# A lower bound from separate bonds, with squares for the couplings between them: 6 electrons in 5 orbitals of formyl fluoride with its C–H bond stretched to 1.45 Å

Formyl fluoride (CHFO, SMILES O=CF), with its C–H bond stretched from 1.10 to 1.45 Å. Bond lengths in Å: O–C 1.17. We keep 6 electrons in 5 atom-centred combinations of RHF/def2-SVP orbitals, and freeze the other 18. They are 1 = p(F), 2 = p(O), 3 = p(C), 4 = sp(C→H), 5 = s(H). Only the Coulomb integrals (pp|qq) and the larger exchange integrals (pq|pq) are kept, and the mean field of the others is included in h.

H = Σ h_pq E_pq + ½ Σ (pq|rs) (E_pq E_rs − δ_qr E_ps), where E_pq = a†_p↑ a_q↑ + a†_p↓ a_q↓. It is defined by these rounded integrals, in units of 5 millihartree, with h_pq = h_qp and (pq|rs) = (qp|rs) = (rs|pq). Any others are zero.
h11 = −541, h22 = −447, h33 = −492, h44 = −521, h55 = −382, h12 = 4, h13 = −25, h23 = −37, h45 = −51
(11|11) = 183, (11|22) = 47, (11|33) = 70, (11|44) = 68, (11|55) = 47, (22|22) = 165, (22|33) = 78, (22|44) = 69, (22|55) = 46, (33|33) = 131, (33|44) = 122, (33|55) = 65, (44|44) = 156, (44|55) = 85, (55|55) = 140
(34|34) = 15

Proved bounds are rounded outwards, the gaps between them come from the printed numbers, and a number after “at most” is rounded up. Means, estimates and other approximate numbers below are rounded one at a time, so a list of them can miss its exact total in the last digit, and one that shows as zero may just be small. The bounds and gains that are used to compare choices come from unrounded coefficients, so a proof with rounded ones can differ from them. Choices that are combined are tuned again together, so their gains do not simply add.

The aim is to bound the lowest energy E of 6 electrons from below, while solving nothing larger than two orbitals. Write E12 for E_pq with p = 1 and q = 2, n1 = E11, T12 = E12 + E21, d1 = n1 (n1 − 1)/2 for double occupation, and |X|² = X†X.

An exchange integral K = (pq|pq) contributes −½ K n_p n_q − 2K S_p·S_q + K P_pq to H, where S_p is the spin in orbital p and P_pq = (E_pq² + E_qp²)/2 moves a pair. Between fragments, count its first term as part of the Coulomb repulsion.

## Choosing the fragments

Keep together pairs of orbitals that form bonds in the Hartree–Fock state, and give each fragment the number of electrons that it has there, rounded:
A: orbital 1, with two electrons
B: orbitals 2 and 3, joined by h23 = −37, with two electrons
C: orbitals 4 and 5, joined by h45 = −51, with two electrons
Solving each bond in the mean field of the rest gives occupations near m = (2, 1.3, 0.7, 1.1, 0.9). The potential that these put on each orbital from the other fragments is (227.2, 211.3, 324.45, 305.85, 199.3). Measure each fragment's excess of electrons Q, and each bond's dipole D, from them:
QA = n1 − 2, QB = n2 + n3 − 2, QC = n4 + n5 − 2
DB = (n2 − n3)/2 − 0.3, DC = (n4 − n5)/2 − 0.1

Then, with the mean field's double counting as the constant,
H = −736.005 + HA + HB + HC + W + 4 T12 − 25 T13 − 30 S3·S4 + 15 P34
HA = −313.8 n1 + 183 d1
HB = −235.7 n2 − 167.55 n3 + 165 d2 + 131 d3 + 78 n2 n3 − 37 T23
HC = −215.15 n4 − 182.7 n5 + 156 d4 + 140 d5 + 85 n4 n5 − 51 T45
W = 58.5 QA QB + 57.5 QA QC − 23 QA DB + 21 QA DC + 73.625 QB QC + 36.25 QB DC − 32.25 QC DB − 26.5 DB DC

## A trial state

Each bond's lowest singlet comes from a 3 × 3 matrix. With the electrons created in the order of their orbitals, up before down, the fragments' states are close to
φA = |2⟩, with ⟨HA⟩ ≈ −444.60
φB = 50|20⟩ + 49|↑↓⟩ − 49|↓↑⟩ + 21|02⟩, with ⟨HB⟩ ≈ −378.76 and ⟨DB²⟩ ≈ 0.31
φC = 44|20⟩ + 50|↑↓⟩ − 50|↓↑⟩ + 31|02⟩, with ⟨HC⟩ ≈ −389.63 and ⟨DC²⟩ ≈ 0.35
From the unrounded means, their product Φ has an energy of about −1948.97. Mixing in a little of what the couplings do to it, in amounts that are tuned numerically with the whole of H, gives
ψ = (1 + 0.09 DB DC − 0.06 E21 + 0.19 E31) Φ
and summing exactly over its determinants shows that E ≤ −1957.79.

## A first bound

Each T lies between −2 and 2, so the hops between fragments contribute at least −58. Each P_pq − 2 S_p·S_q is at least −1, as its two parts act on different occupations, so the exchange contributes at least −15. W has only cross terms, and since 2xy ≥ −x² − y², it becomes a sum of squares once enough of each Q² and D² is added. What is added is subtracted from that fragment's Hamiltonian. The amounts are tuned numerically. A Q² costs nothing so long as the fragment still prefers its own number of electrons, but a D² costs its mean value, so the tuning keeps those small.

Completing squares exactly, with the last Q eliminated, confirms that
W + 80.4 QA² + 70.5 QB² + 73.8 QC² + 22.4 DB² + 21 DC² ≥ 0.
Subtract from each fragment's Hamiltonian all the terms that were added for it to complete squares, and also μQ, with μ = −49, which changes nothing as the Q add up to zero. Its lowest levels with each number of electrons, rounded down, are then these.

| fragment | 0 | 1 | 2 | 3 | 4 |
| --- | --- | --- | --- | --- | --- |
| A | −419.60 | −443.20 | −444.60 | none | none |
| B | −382.02 | −374.76 | −386.11 | −368.42 | −384.52 |
| C | −393.41 | −380.11 | −397.51 | −360.41 | −357.11 |

Adding the lowest of each gives E ≥ −736.005 − 58 − 15 − 444.6 − 386.11 − 397.51 = −2037.225.

The lower bound is at most 79.44 below the upper bound. Evaluating each nonnegative part in ψ shows where that slack lies.

| part | slack |
| --- | --- |
| the bound on the hops | 42.62 |
| the bound on the exchange | 15.00 |
| the quadratic form | 19.52 |
| fragment A, above its lowest level | 0.09 |
| fragment B, above its lowest level | 1.61 |
| fragment C, above its lowest level | 0.59 |
| rounding of the total and of the rows above | 0.01 |

## What to improve

The couplings lower the energy from Φ to ψ by only about 8.82, as they act at second order, while this bound pays for them at first order. The cure is to use squares whose large part gives zero on Φ.

For the hops, it may help to use each bond's bonding and antibonding orbitals, which are nearly full and nearly empty unless the bond is stretched. Name them after the bond, with a star for antibonding. Before normalizing, simple ones are
B = (4, 3) and B* = (3, −4) on orbitals 2 and 3, with ⟨nB*⟩ ≈ 0.06 in φB
C = (1, 1) and C* = (1, −1) on orbitals 4 and 5, with ⟨nC*⟩ ≈ 0.05 in φC
Between the normalized orbitals, the hops are
−11.8 T(1, B) + 22.4 T(1, B*)

With the best coefficients, better squares would gain this much (computed, not proved).

| better squares for | gain |
| --- | --- |
| the hops as they stand | 44.96 |
| the hops in terms of bonding and antibonding orbitals | 43.54 |
| the exchange | 9.99 |
| the dipoles | 13.58 |

Combined with the exchange and the dipoles, the two ways of treating the hops would gain about 73.61 and 71.92 in all, when tuned together. Treat the hops as they stand, the exchange and the dipoles.

Besides rounding, two things can make a proof fall short: its tuning leaves safety margins, and it doesn't split a coupling between two fragments if either unrounded part would be under a fifth of it.

## Squares for the charge transfer

Let [Q > 0] and [Q < 0] project on too many and too few electrons in the fragment of orbital p. Removing an electron from p either starts from Q > 0 or ends at Q < 0, so, summing over spin,
|α a_p [Q > 0] + τ a_q|²/α + |α′ a_p† [Q < 0] − τ a_q†|²/α′ = τ T_pq + α n_p [Q > 0] + (τ²/α) n_q + α′ (2 − n_p) [Q < 0] + (τ²/α′)(2 − n_q).
The terms with α and α′ act only on ionized fragments, whose levels have room to come down. A hop's coefficient can be split into a part τ for each of its ends, to use the room in both fragments. With tuned values, and rounding up,
4 T12 + 10(2 − n1) [QA < 0] + 1.6(2 − n2) ≥ 0
−25 T13 + 89.5(2 − n1) [QA < 0] + 6.99(2 − n3) ≥ 0

## Squares for the exchange

The spin S_p of one orbital in a bond turns the bond's singlet into its triplet. So does the anti-Hermitian spin current S_pq − S_qp, where S_pq = ½ a_p† σ a_q with σ the Pauli matrices. A combination Y of the two annihilates the singlet if, apart from its sign, the current's coefficient is the covalent amplitude divided by the sum of the ionic ones. Rounding that gives
Y4 = S4 − 0.67(S45 − S54)

For a spin S_r in another fragment, summing over components, |α Y_p + ½ τ S_r|²/α = τ S_p·S_r + α |Y_p|² + (τ²/4α) S_r², and α can grow until an excited level of p's fragment comes down to its ground state. With tuned values, and rounding up,
−30 S3·S4 + 52|Y4|² + 4.33 S3² ≥ 0

Removing a pair from orbital p, with b_p = a_p↓ a_p↑, either starts from Q > 0 in its fragment or ends at Q < −1. With brackets for the projectors on these, and e_p = 1 − n_p + d_p for an empty orbital, the squares |α b_p [Q > 0] + τ b_q|²/α + |α′ b_p† [Q < −1] + τ b_q†|²/α′ give, after rounding up,
15 P34 + 26.6 d4 [QC > 0] + 8.46 d3 + 167 e4 [QC < −1] + 1.35 e3 ≥ 0

## Squares for the dispersion

Give half of each product of two dipoles to each of its bonds. The terms of W with a dipole are then Σ D V, where the fields are
VB = −23 QA − 32.25 QC − 13.25 DC
VC = 21 QA + 36.25 QB − 13.25 DB
D doesn't vanish on a bond's state φ, but the anti-Hermitian current E_pq − E_qp excites φ in nearly the same way. So R = D + y (E_pq − E_qp) nearly annihilates it, when y minimizes the length of Rφ:
RB = DB − 0.33(E23 − E32), with ⟨|RB|²⟩ ≈ 0.011 in φB
RC = DC − 0.37(E45 − E54), with ⟨|RC|²⟩ ≈ 0.002 in φC
The current drops out of the cross term of the square w |R + V/2w|² = w |R|² + D V + V²/4w, because it commutes with V. That replaces D V by −V²/4w, a polarization energy, and subtracts w |R|² from the bond's Hamiltonian. So w can grow until that brings one of the bond's other levels down to φ. Tuning all the coefficients together gives w = 51.4 for B and w = 50.3 for C. What is left of W is its terms with two Q, which we call W′.

## The improved bound

Completing squares exactly, with the last Q eliminated, confirms that
W′ − VB²/205.6 − VC²/201.2 + 15.5 QA² + 51.7 QB² + 47.5 QC² + 1.8 DB² + 1.5 DC² ≥ 0.
Subtract from each fragment's Hamiltonian all the terms that were added for it to complete squares, and also μQ, with μ = −15, which changes nothing as the Q add up to zero. Its lowest levels with each number of electrons, rounded down, are then these.

| fragment | 0 | 1 | 2 | 3 | 4 |
| --- | --- | --- | --- | --- | --- |
| A | −291.00 | −443.80 | −444.60 | none | none |
| B | −260.12 | −335.41 | −392.92 | −391.49 | −388.55 |
| C | −387.52 | −349.97 | −390.41 | −388.95 | −346.82 |

Adding the lowest of each gives E ≥ −736.005 − 444.6 − 392.92 − 390.41 = −1963.935.

The lower bound is at most 6.15 below the upper bound. Evaluating each nonnegative part in ψ shows where that slack lies.

| part | slack |
| --- | --- |
| the squares for T12 | 0.18 |
| the squares for T13 | 0.54 |
| the squares for S3·S4 | 2.00 |
| the squares for P34 | 1.09 |
| the square with RB | 0.74 |
| the square with RC | 0.32 |
| the quadratic form | 0.81 |
| fragment A, above its lowest level | 0.05 |
| fragment B, above its lowest level | 0.20 |
| fragment C, above its lowest level | 0.21 |
| rounding of the total and of the rows above | 0.01 |

## Result

So, rounding outwards, −1963.94 ≤ E ≤ −1957.79 is proved for this Hamiltonian. The window is 6.15 wide (about 31 millihartree). Diagonalizing in floating point gives E ≈ −1958.66, which isn't part of the proof.

# The same method for one C–C σ bond and one C–H σ bond of cycloheptatriene with its C4–H11 bond stretched to 1.45 Å

Cycloheptatriene (C₇H₈, SMILES C1=CC=CC=CC1, with its heavy atoms numbered from the left), with its C4–H11 bond stretched from 1.08 to 1.45 Å. Bond lengths in Å: C3–C4 1.35. We keep 4 electrons in 4 atom-centred combinations of RHF/6-31G orbitals, and freeze the other 46. They are 1 = sp(C3→C4), 2 = sp(C4→C3), 3 = sp(C4→H11), 4 = s(H11). Only the Coulomb integrals (pp|qq) and the larger exchange integrals (pq|pq) are kept, and the mean field of the others is included in h.

H = Σ h_pq E_pq + ½ Σ (pq|rs) (E_pq E_rs − δ_qr E_ps), where E_pq = a†_p↑ a_q↑ + a†_p↓ a_q↓. It is defined by these rounded integrals, in millihartree, with h_pq = h_qp and (pq|rs) = (qp|rs) = (rs|pq). Any others are zero.
h11 = −1596, h22 = −1897, h33 = −1872, h44 = −1389, h12 = −605, h13 = −18, h14 = −58, h23 = −73, h24 = −16, h34 = −246
(11|11) = 841, (11|22) = 549, (11|33) = 391, (11|44) = 237, (22|22) = 848, (22|33) = 632, (22|44) = 312, (33|33) = 746, (33|44) = 411, (44|44) = 726
(23|23) = 62

The aim is to bound the lowest energy E of 4 electrons from below, while solving nothing larger than two orbitals.

## Choosing the fragments

Keep together pairs of orbitals that form bonds in the Hartree–Fock state, and give each fragment the number of electrons that it has there, rounded:
A: orbitals 1 and 2, joined by h12 = −605, with two electrons
B: orbitals 3 and 4, joined by h34 = −246, with two electrons
Solving each bond in the mean field of the rest gives occupations near m = (1, 1, 1, 1). The potential that these put on each orbital from the other fragments is (628, 913, 992, 549). Measure each fragment's excess of electrons Q, and each bond's dipole D, from them:
QA = n1 + n2 − 2, QB = n3 + n4 − 2
DA = (n1 − n2)/2, DB = (n3 − n4)/2

Then, with the mean field's double counting as the constant,
H = −1541 + HA + HB + W − 18 T13 − 58 T14 − 73 T23 − 16 T24 − 124 S2·S3 + 62 P23
HA = −968 n1 − 984 n2 + 841 d1 + 848 d2 + 549 n1 n2 − 605 T12
HB = −880 n3 − 840 n4 + 746 d3 + 726 d4 + 411 n3 n4 − 246 T34
W = 385.25 QA QB + 221.5 QA DB − 142.5 QB DA − 135 DA DB

## A trial state

Each bond's lowest singlet comes from a 3 × 3 matrix. With the electrons created in the order of their orbitals, up before down, the fragments' states are close to
φA = 44|20⟩ + 50|↑↓⟩ − 50|↓↑⟩ + 45|02⟩, with ⟨HA⟩ ≈ −2474.3 and ⟨DA²⟩ ≈ 0.44
φB = 38|20⟩ + 50|↑↓⟩ − 50|↓↑⟩ + 35|02⟩, with ⟨HB⟩ ≈ −1665.1 and ⟨DB²⟩ ≈ 0.35
From the unrounded means, their product Φ has an energy of about −5680.3. Mixing in a little of what the couplings do to it, in amounts that are tuned numerically with the whole of H, gives
ψ = (1 + 0.06 DA DB + 0.02 E14 + 0.02 E23 + 0.02 E31 + 0.03 E32 + 0.02 E41 + 0.01 E42) Φ
and summing exactly over its determinants shows that E ≤ −5682.0.

## A first bound

Each T lies between −2 and 2, so the hops between fragments contribute at least −330. Each P_pq − 2 S_p·S_q is at least −1, as its two parts act on different occupations, so the exchange contributes at least −62.

Completing squares exactly, with the last Q eliminated, confirms that
W + 602 QA² + 364 QB² + 85 DA² + 109 DB² ≥ 0.
Subtract from each fragment's Hamiltonian all the terms that were added for it to complete squares, and also μQ, with μ = −45, which changes nothing as the Q add up to zero. Its lowest levels with each number of electrons, rounded down, are then these.

| fragment | 0 | 1 | 2 | 3 | 4 |
| --- | --- | --- | --- | --- | --- |
| A | −2498.0 | −2249.4 | −2512.4 | −2168.8 | −2337.0 |
| B | −1546.0 | −1543.1 | −1705.3 | −1614.5 | −1690.0 |

Adding the lowest of each gives E ≥ −1541 − 330 − 62 − 2512.4 − 1705.3 = −6150.7.

The lower bound is at most 468.7 below the upper bound.

| part | slack |
| --- | --- |
| the bound on the hops | 329.3 |
| the bound on the exchange | 62.0 |
| the quadratic form | 73.2 |
| fragment A, above its lowest level | 1.4 |
| fragment B, above its lowest level | 2.7 |
| rounding of the total and of the rows above | 0.1 |

## What to improve

The couplings lower the energy from Φ to ψ by only about 1.7, as they act at second order, while this bound pays for them at first order.

For the hops, it may help to use each bond's bonding and antibonding orbitals, which are nearly full and nearly empty unless the bond is stretched. Before normalizing, simple ones are
A = (1, 1) and A* = (1, −1) on orbitals 1 and 2, with ⟨nA*⟩ ≈ 0.01 in φA
B = (1, 1) and B* = (1, −1) on orbitals 3 and 4, with ⟨nB*⟩ ≈ 0.05 in φB
Between the normalized orbitals, the hops are
−82.5 T(A, B) − 8.5 T(A, B*) + 6.5 T(A*, B) + 48.5 T(A*, B*)

With the best coefficients, better squares would gain this much (computed, not proved).

| better squares for | gain |
| --- | --- |
| the hops as they stand | 192.7 |
| the hops in terms of bonding and antibonding orbitals | 319.3 |
| the exchange | 52.3 |
| the dipoles | 73.7 |

Combined with the exchange and the dipoles, the two ways of treating the hops would gain about 347.9 and 449.4 in all, when tuned together. Treat the hops in terms of bonding and antibonding orbitals, the exchange and the dipoles.

## Squares for the hops that Pauli's principle blocks

A hop τ T between two nearly full orbitals p and q can hardly act. Summing over spin, |α a_p† − τ a_q†|²/α = τ T_pq + α (2 − n_p) + (τ²/α)(2 − n_q), in which both new terms nearly vanish on Φ. Between two nearly empty orbitals, use |α a_p + τ a_q|²/α in the same way. With α tuned, and rounding up,
−82.5 T(A, B) + 138(2 − nA) + 49.4(2 − nB) ≥ 0
48.5 T(A*, B*) + 83.2 nA* + 28.3 nB* ≥ 0

## Squares for the charge transfer

With tuned values, and rounding up,
−2.5 T(A, B*) + 11 nA [QA > 0] + 0.6 nB* + 60(2 − nA) [QA < 0] + 0.2(2 − nB*) ≥ 0
−6 T(A, B*) + 157 nB* [QB > 0] + 0.3 nA + 16(2 − nB*) [QB < 0] + 2.3(2 − nA) ≥ 0
4 T(A*, B) + 105 nA* [QA > 0] + 0.2 nB + 19(2 − nA*) [QA < 0] + 0.9(2 − nB) ≥ 0
2.5 T(A*, B) + 8 nB [QB > 0] + 0.8 nA* + 77(2 − nB) [QB < 0] + 0.1(2 − nA*) ≥ 0

## Squares for the exchange

The spin S_p of one orbital in a bond turns the bond's singlet into its triplet. So does the anti-Hermitian spin current S_pq − S_qp, where S_pq = ½ a_p† σ a_q with σ the Pauli matrices. A combination Y of the two annihilates the singlet if, apart from its sign, the current's coefficient is the covalent amplitude divided by the sum of the ionic ones. Rounding that gives
Y2 = S2 + 0.56(S12 − S21)

With tuned values, and rounding up,
−124 S2·S3 + 547|Y2|² + 7.1 S3² ≥ 0

Removing a pair from orbital p, with b_p = a_p↓ a_p↑, either starts from Q > 0 in its fragment or ends at Q < −1. With brackets for the projectors on these, and e_p = 1 − n_p + d_p for an empty orbital, the squares |α b_p [Q > 0] + τ b_q|²/α + |α′ b_p† [Q < −1] + τ b_q†|²/α′ give
62 P23 + 615 d2 [QA > 0] + 6.3 d3 + 594 e2 [QA < −1] + 6.5 e3 ≥ 0

## Squares for the dispersion

The terms of W with a dipole are then Σ D V, where the fields are
VA = −142.5 QB − 67.5 DB
VB = 221.5 QA − 67.5 DA
D doesn't vanish on a bond's state φ, but the anti-Hermitian current E_pq − E_qp excites φ in nearly the same way. So R = D + y (E_pq − E_qp) nearly annihilates it, when y minimizes the length of Rφ:
RA = DA − 0.44(E12 − E21), with ⟨|RA|²⟩ ≈ 0.000 in φA
RB = DB − 0.36(E34 − E43), with ⟨|RB|²⟩ ≈ 0.001 in φB
Tuning all the coefficients together gives w = 327 for A and w = 266 for B.

## The improved bound

Completing squares exactly, with the last Q eliminated, confirms that
W′ − VA²/1308 − VB²/1064 + 305 QA² + 289 QB² + 7 DA² + 5 DB² ≥ 0.
Subtract from each fragment's Hamiltonian all the terms that were added for it to complete squares, and also μQ, with μ = −104, which changes nothing as the Q add up to zero. Its lowest levels with each number of electrons, rounded down, are then these.

| fragment | 0 | 1 | 2 | 3 | 4 |
| --- | --- | --- | --- | --- | --- |
| A | −2460.8 | −2471.9 | −2481.3 | −2474.4 | −2046.6 |
| B | −1657.5 | −1673.6 | −1679.2 | −1669.3 | −1666.5 |

Adding the lowest of each gives E ≥ −1541 − 2481.3 − 1679.2 = −5701.5.

The lower bound is at most 19.5 below the upper bound.

| part | slack |
| --- | --- |
| the squares for T(A, B) | 3.2 |
| the squares for T(A, B*) | 0.8 |
| the squares for T(A*, B) | 0.6 |
| the squares for T(A*, B*) | 1.9 |
| the squares for S2·S3 | 3.5 |
| the squares for P23 | 2.2 |
| the square with RA | 0.4 |
| the square with RB | 1.1 |
| the quadratic form | 1.8 |
| fragment A, above its lowest level | 1.9 |
| fragment B, above its lowest level | 2.0 |
| rounding of the total and of the rows above | 0.1 |

## Result

So −5701.5 ≤ E ≤ −5682.0 is proved for this Hamiltonian. The window is 19.5 millihartree wide. Diagonalizing in floating point gives E ≈ −5683.0, which isn't part of the proof.